Weighted cluster bounds for the Hubbard model with exchange on the triangular necklace at n = 5/6

Spin-½ electrons move on an infinite one-dimensional lattice with sites A, B and C in each cell. Each cell's bonds, with the far end's cell offset in brackets, are of three types:
  α (in triangles): A–B, A–C, with t = 1, J = −1
  β (in triangles): B–C, with t = 1, J = −1
  γ (backbone): A–A(1), with t = 0.5, J = −0.25
Coordination numbers are 4 for A, and 2 for B and C.

  H = Σ_bonds [−t T_ij + J S_i·S_j] + Σ_sites U d_i,

with T_ij = Σ_σ (c†_iσ c_jσ + h.c.), n_i = n_i↑ + n_i↓, d_i = n_i↑ n_i↓ and S_i the spin at i. Here U = 4. There are n = 5/6 electrons per site, or 5/2 per cell, and e is the ground-state energy per site. How well do clusters of 2 to 8 sites bound e from below?

Bounds are rounded outwards (lower ones down, upper ones up), and levels are rounded down unless marked “about”. Unless stated otherwise, gaps and percentages come from the printed numbers.

Single bonds. Sharing each site's terms equally among its bonds writes H − μ Σ n_i, with μ = 0.5, as a sum of two-site operators h.
  α, 2 per cell (1 = A, 2 = B): h = −T_12 − S_1·S_2 + d_1 + 2 d_2 − 0.125 n_1 − 0.25 n_2. With N = 0 to 4 electrons the lowest levels are 0, −0.1875 − 0.0625√257 ≥ −1.1895, −1.3087, 0.9375 − 0.0625√305 ≥ −0.1541 and 2.25.
  β, 1 per cell (1 = B, 2 = C): h = −T_12 − S_1·S_2 + 2(d_1 + d_2) − 0.25(n_1 + n_2). The levels are 0, −1.25, 0.875 − 0.125√281 ≥ −1.2204, 0.25 and 3.
  γ, 1 per cell (1 = A, 2 = A): h = −0.5 T_12 − 0.25 S_1·S_2 + (d_1 + d_2) − 0.125(n_1 + n_2). The levels are 0, −0.625, 11/32 − (1/32)√1193 ≥ −0.7357, 0.125 and 1.5.
A cell has ⟨Σ n_i⟩ = 2.5, so e ≥ [2 × (−1.3087) − 1.25 − 0.7357 + 0.5 × 2.5]/3 = −1.1177.

Upper bounds come from trial states. Uncorrelated sites, filled at random so as to minimize just the on-site terms, have energy 0. A Hartree–Fock state (local spins up to 0.32, a net spin of 0.06 per site) gives e ≤ −0.5354. Matrix-product states of bond dimension 16, 40 and 100 give e ≤ −0.6106, −0.6138 and −0.6146. A gap is the distance from a lower bound to −0.6146, relative to the energy 0.6146 gained over the uncorrelated sites.

Anderson's clusters. Averaging a ground state over the lattice's symmetries keeps its energy and gives equivalent terms equal means. The equivalent sites are B ~ C. So if a cluster operator h has the same total coefficient, for each type of term, as one cell of H − μ Σ n_i, then 3e − 2.5μ = ⟨h⟩, which is at least the lowest level λ of h over all sectors of particle number and Sᶻ. Each bound has its own best μ, and a cluster's means refer to a mixture of the lowest states of h with the right density. Several clusters (I, II, …) may share h, and then their λ add. In equal sharing, each of them counts once for every symmetric copy that it has per cell. The table gives the lower bound on e when each total is shared equally, and when the shares are optimized. Sites are named by position, so B1 is site B of cell 1.
row | sites | shape | bonds | largest sector | equal weights | optimized | gap | seconds
(a) | A0 B0 C0; A0 B0 A1 | triangle; path | 2α 1β; 1α 1γ | 9 | −0.9409 | −0.7586 | 23% | 0.1
(b) | A0 B0 C0 A1 | triangle, one dangling site | 2α 1β 1γ | 36 | −0.7215 | −0.6802 | 11% | <0.1
(c) | A0 B0 C0 A1 B1 | triangle, two dangling sites | 3α 1β 1γ | 100 | −0.7652 | −0.6790 | 10% | 0.2
(d) | A0 A1 B1 C1 A2 | triangle, two dangling sites | 2α 1β 2γ | 100 | −0.7585 | −0.6578 | 7.0% | 0.1
(e) | A0 B0 C0 A1 B1 C1 | two triangles | 4α 2β 1γ | 400 | −0.6579 | −0.6579 | 7.0% | 0.1
(f) | A0 B0 C0 A1 B1 C1 A2 | two triangles, one dangling site | 4α 2β 2γ | 1225 | −0.6844 | −0.6397 | 4.1% | 1
(g) | A0 B0 C0 A1 B1 C1 A2 B2 | two triangles, two dangling sites | 5α 2β 2γ | 4900 | −0.6980 | −0.6388 | 3.9% | 5
(h) | A0 A1 B1 C1 A2 B2 C2 A3 | two triangles, two dangling sites | 4α 2β 3γ | 4900 | −0.7070 | −0.6330 | 3.0% | 3
With equal weights (c), (d), (f), (g) and (h) each lose to some smaller cluster. Optimized, (f) with 7 sites beats every equal-weight row.

Number the sites as listed, from 1. Row (a) has bonds α 12 13, β 23 in I and α 12, γ 13 in II. Its optimized weights, at μ = 1.7, round to
  h on I = −1.71(T_12 + T_13)/2 − T_23 − 1.75(S_1·S_2 + S_1·S_3)/2 − S_2·S_3 + 1.85 d_1 + 7.66(d_2 + d_3)/2 − 1.1 n_1 − 3.31(n_2 + n_3)/2.
  h on II = −0.29 T_12 − 0.5 T_13 − 0.25 S_1·S_2 − 0.25 S_1·S_3 + 1.44 d_1 + 0.71 d_3 + 0.34 d_2 − 0.43 n_1 − 0.17 n_3 − 0.09 n_2.
With 0, 1, 2, … electrons the lowest levels are about 0.00, −3.32, −5.263, −5.258, −4.91, −2.49, 0.69 on I; 0.00, −0.89, −1.265, −1.266, −1.04, −0.27, 1.11 on II. The proved minima give e ≥ [−5.2632 − 1.2657 + 1.7 × 2.5]/3 ≥ −0.7597. A separate certificate, not shown, has less rounded coefficients, and its own minima over all particle numbers give −0.7586.

Row (b) has bonds α 12 13, β 23, γ 14. Its optimized weights, at μ = 1.72, round to
  h = −2(T_12 + T_13)/2 − T_23 − 0.5 T_14 − 2(S_1·S_2 + S_1·S_3)/2 − S_2·S_3 − 0.25 S_1·S_4 + 3.32 d_1 + 0.68 d_4 + 8(d_2 + d_3)/2 − 1.55 n_1 − 0.17 n_4 − 3.44(n_2 + n_3)/2.
The levels are about 0.00, −3.69, −5.93, −6.340, −6.341, −5.87, −4.86, −1.60, 1.68. The proved minimum gives e ≥ [−6.3412 + 1.72 × 2.5]/3 = −0.6804. A separate certificate with less rounded coefficients gives −0.6802.

Row (d) has bonds α 23 24, β 34, γ 12 25. Its optimized weights, at μ = 1.81, round to
  h = −2(T_23 + T_24)/2 − T_34 − 0.5(T_12 + T_25)/2 − 2(S_2·S_3 + S_2·S_4)/2 − S_3·S_4 − 0.25(S_1·S_2 + S_2·S_5)/2 + 0.47(d_1 + d_5)/2 + 3.53 d_2 + 8(d_3 + d_4)/2 − 0.2(n_1 + n_5)/2 − 1.61 n_2 − 3.62(n_3 + n_4)/2.
The levels are about 0.00, −3.76, −6.03, −6.34, −6.498, −6.499, −6.40, −6.12, −5.34, −2.05, 1.14. The proved minimum gives e ≥ [−6.4992 + 1.81 × 2.5]/3 ≥ −0.6581. A separate certificate with less rounded coefficients gives −0.6578.

Row (h) has bonds α 23 24 56 57, β 34 67, γ 12 25 58. In its certificate, at μ = 1.67, h is the sum over rows of the coefficient times the average of the operators.
operators | equal share | mean at equal shares (uncertified) | optimized coefficient, rounded
T_ij on γ bonds, total −0.5:
  T_12, T_58 | 2/3 | 0.60 | −0.19
  T_25 | 1/3 | 0.65 | −0.31
d_i on A, total 4:
  d_1, d_8 | 1/2 | 0.03 | 0.13
  d_2, d_5 | 1/2 | 0.11 | 3.87
S_i·S_j on γ bonds, total −0.25:
  S_1·S_2, S_5·S_8 | 2/3 | −0.15 | −0.17
  S_2·S_5 | 1/3 | −0.03 | −0.08
n_i on A, total −1.67:
  n_1, n_8 | 1/2 | 1.00 | −0.02
  n_2, n_5 | 1/2 | 0.80 | −1.65
The terms that leave no choice add −2(T_23 + T_24 + T_56 + T_57)/4 − (T_34 + T_67)/2 + 8(d_3 + d_4 + d_6 + d_7)/4 − 2(S_2·S_3 + S_2·S_4 + S_5·S_6 + S_5·S_7)/4 − (S_3·S_4 + S_6·S_7)/2 − 3.34(n_3 + n_4 + n_6 + n_7)/4.
The levels are about 0.00, −1.95, −3.73, −4.90, −5.89, −6.031, −6.074, −6.074, −6.043, −5.96, −5.84, −5.53, −4.94, −3.32, −1.60, 0.13, 1.98. The proved minimum gives e ≥ [−6.0743 + 1.67 × 2.5]/3 = −0.6331. A separate certificate with less rounded coefficients gives −0.6330. Equal weights let ⟨n_1⟩ exceed ⟨n_2⟩ by 0.20, and the optimum brings both to about 0.87.

Reweighting (h) gains 0.0740, or 80% of its gap at equal weights. By the unrounded bounds of separate runs, reweighting only n_i gives 18% of that gain, only d_i gives 10%, only S_i·S_j gives 5% and only T_ij gives under 1%. Reweighting all but n_i gives 19%, all but d_i gives 24%, all but S_i·S_j gives over 99% and all but T_ij gives 89%.

The gap 0.0184 of (h) splits among the terms of H by the difference of their uncertified means:
term | coefficient per site | mean in the bound | in the best trial state | part of the gap
T_ij on α bonds | −2/3 | 0.8496 | 0.8449 | 0.0031
T_ij on β bonds | −1/3 | 1.3963 | 1.3986 | −0.0008
T_ij on γ bonds | −1/6 | 0.7854 | 0.6432 | 0.0237
d_i on A | 4/3 | 0.1036 | 0.0992 | −0.0059
d_i on B and C | 8/3 | 0.0730 | 0.0733 | 0.0008
S_i·S_j on α bonds | −2/3 | −0.09209 | −0.09211 | 0.00001
S_i·S_j on β bonds | −1/3 | −0.3787 | −0.3813 | 0.0009
S_i·S_j on γ bonds | −1/12 | −0.1124 | −0.0705 | −0.0035
These approximate parts add up to 0.0183.

Result: −0.6330 ≤ e ≤ −0.6146, a gap of 3.0%. The lower bound comes from the separate certificate for row (h). The best mean-field energy found, −0.5354, is too high by 0.0792 to 0.0976.